A wire network of eight cells at flux 1/12 per square

· · 1 2 ·
· 3 1 4 ·
· 5 · 6 7
8 5 · · ·

Equal digits mark the unit squares of one cell, and thin wires follow the cells' outlines. With f = 1/12 flux quanta per square, bound the lowest eigenvalue λ of (−i d/ds − a)², where a is the vector potential along a wire and junctions are Kirchhoff. In a superconductor, λ sets the Little–Parks shift of Tc.

Bounds are rounded outwards (lower ones down, upper ones up). Percentages come from the printed bounds.

From the picture's lower left corner, the junctions are at A(3, 4), B(2, 3), C(3, 3), D(4, 3), E(1, 2), F(2, 2), G(3, 2), H(4, 2), I(1, 1), J(4, 1), K(1, 0). A ring of length P whose flux is δ from an integer costs at least (2πδ/P)². Share out each wire's kinetic energy among rings:

cells enclosed | wires | P | flux | level | share | share×level ≥
2 | AC AD CD | 4 | 1/12 | π²/576 | 1/2 | 0.0085
7 | HJ HJ′ | 4 | 1/12 | π²/576 | 1/3 | 0.0057
8 | IK IK′ | 4 | 1/12 | π²/576 | 1/2 | 0.0085
3, 5 | BE BF EI FK IK | 8 | 1/4 | π²/256 | 1/3 | 0.0128
5, 8 | EF EI FK IK′ | 8 | 1/4 | π²/256 | 1/3 | 0.0128
6, 7 | GH GJ HJ′ | 6 | 1/6 | π²/324 | 1/3 | 0.0101
1, 2, 4 | AB AD BF DH FG GH | 8 | 1/3 | π²/144 | 1/6 | 0.0114
1, 3, 4 | AB AC BE CD DH EF FG GH | 10 | 1/3 | π²/225 | 1/6 | 0.0073
1, 3, 5 | AB AC BE CG EI FG FK IK | 12 | 5/12 | 25π²/5184 | 1/6 | 0.0079
4, 6, 7 | CD CG DH GJ HJ′ | 8 | 1/4 | π²/256 | 1/3 | 0.0128
1, 2, 4, 6 | AB AD BF DH FG GJ HJ | 10 | 5/12 | π²/144 | 1/6 | 0.0114
1, 3, 5, 8 | AB AC BE CG EI FG FK IK′ | 14 | 1/2 | π²/196 | 1/6 | 0.0083
1, 2, 3, 4, 6 | AB AD BE DH EF FG GJ HJ | 12 | 1/2 | π²/144 | 1/6 | 0.0114

No wire's shares may exceed 1 in all, and each wire collects share×level from every ring through it. The phase θ is for later.

wire | cells beside it | ℓ | θ = 2πf∫x dy | share used | cost per probability
AB | 1 | 2 | −π/3 | 1 | 0.0114 + 0.0073 + 0.0079 + 0.0114 + 0.0083 + 0.0114 = 0.0577
AC | 1, 2 | 1 | −π/2 | 1 | 0.0085 + 0.0073 + 0.0079 + 0.0083 = 0.0320
AD | 2 | 2 | −2π/3 | 1 | 0.0085 + 0.0114 + 0.0114 + 0.0114 = 0.0427
BE | 3 | 2 | −π/6 | 1 | 0.0128 + 0.0073 + 0.0079 + 0.0083 + 0.0114 = 0.0477
BF | 1, 3 | 1 | −π/3 | 2/3 | 0.0128 + 0.0114 + 0.0114 = 0.0356
CD | 2, 4 | 1 | 0 | 1 | 0.0085 + 0.0073 + 0.0128 = 0.0286
CG | 1, 4 | 1 | −π/2 | 2/3 | 0.0079 + 0.0128 + 0.0083 = 0.0290
DH | 4 | 1 | −2π/3 | 1 | 0.0114 + 0.0073 + 0.0128 + 0.0114 + 0.0114 = 0.0543
EF | 3, 5 | 1 | 0 | 2/3 | 0.0128 + 0.0073 + 0.0114 = 0.0315
EI | 5 | 1 | −π/6 | 1 | 0.0128 + 0.0128 + 0.0079 + 0.0083 = 0.0418
FG | 1 | 1 | 0 | 1 | 0.0114 + 0.0073 + 0.0079 + 0.0114 + 0.0083 + 0.0114 = 0.0577
FK | 5 | 3 | −2π/3 | 1 | 0.0128 + 0.0128 + 0.0079 + 0.0083 = 0.0418
GH | 4, 6 | 1 | 0 | 2/3 | 0.0101 + 0.0114 + 0.0073 = 0.0288
GJ | 6 | 2 | −π/2 | 1 | 0.0101 + 0.0128 + 0.0114 + 0.0114 = 0.0457
HJ | 6, 7 | 1 | −2π/3 | 2/3 | 0.0057 + 0.0114 + 0.0114 = 0.0285
HJ′ | 7 | 3 | −5π/6 | 1 | 0.0057 + 0.0101 + 0.0128 = 0.0286
IK | 5, 8 | 1 | −π/6 | 1 | 0.0085 + 0.0128 + 0.0079 = 0.0292
IK′ | 8 | 3 | 0 | 1 | 0.0085 + 0.0128 + 0.0083 = 0.0296

The cheapest wire bounds the whole, so λ ≥ 0.0285, set by HJ. From above, London's trial state has constant modulus. If its phase winds (0, 0, 0, 0, 0, 0, 0, 0) times around the cells, its loop currents 2πj obey Kirchhoff's equations, with lengths as resistances and winding − flux as the source:

6j₁ − j₂ − j₃ − j₄ = −1/6
−j₁ + 4j₂ − j₄ = −1/12
−j₁ + 4j₃ − j₅ = −1/12
−j₁ − j₂ + 4j₄ − j₆ = −1/12
−j₃ + 6j₅ − j₈ = −1/6
−j₄ + 4j₆ − j₇ = −1/12
−j₆ + 4j₇ = −1/12
−j₅ + 4j₈ = −1/12

Thus j ≈ (−0.05261, −0.04817, −0.04405, −0.05676, −0.04027, −0.04291, −0.03156, −0.03090), and Σj×(right side) ≈ 0.03668. Times 4π², over the total length 28, this gives λ ≤ 0.05172. The windings (1, 0, 0, 0, 0, 0, 0, 0) give the next-lowest value, 0.1832.

Solving on each wire gives an exact count. The levels below k² number Σ⌊kℓ/π⌋ plus the negative pivots of the Hermitian matrix with diagonal Σ cot kℓ and off-diagonals −Σexp(iθ)/sin kℓ.

Here every kℓ is below π, so only the pivots count.

k | pivots, A to K | count
0.2255 | 8.49, 7.87, 10.5, 7.10, 10.1, 8.45, 9.77, 8.10, 6.92, 1.20, 0.0012 | 0
0.2256 | 8.48, 7.86, 10.5, 7.09, 10.1, 8.45, 9.76, 8.09, 6.92, 1.20, −0.0036 | 1

The count gives 0.050850 ≤ λ ≤ 0.050896. The rings reach 56% of that upper bound, and London's exceeds it by 1.6%.

The three methods at this and other fields:

flux f | rings' bound, best shares | λ | London's bound | windings
1/16 | 0.0171 | 0.0288 to 0.0289 | 0.0291 | (0, 0, 0, 0, 0, 0, 0, 0)
1/12 | 0.0301 | 0.050850 to 0.050896 | 0.0518 | (0, 0, 0, 0, 0, 0, 0, 0)
1/8 | 0.0620 | 0.109 to 0.110 | 0.117 | (0, 0, 0, 0, 0, 0, 0, 0)
3/16 | 0.0979 | 0.186 to 0.187 | 0.208 | (1, 0, 0, 0, 0, 0, 0, 0)
1/4 | 0.111 | 0.203 to 0.204 | 0.242 | (1, 0, 0, 0, 1, 0, 0, 0)
3/8 | 0.0862 | 0.235 to 0.236 | 0.350 | (1, 0, 0, 0, 1, 1, 0, 0)
1/2 | 0.154 | 0.291 to 0.292 | 0.439 | (1, 0, 1, 1, 1, 0, 1, 0)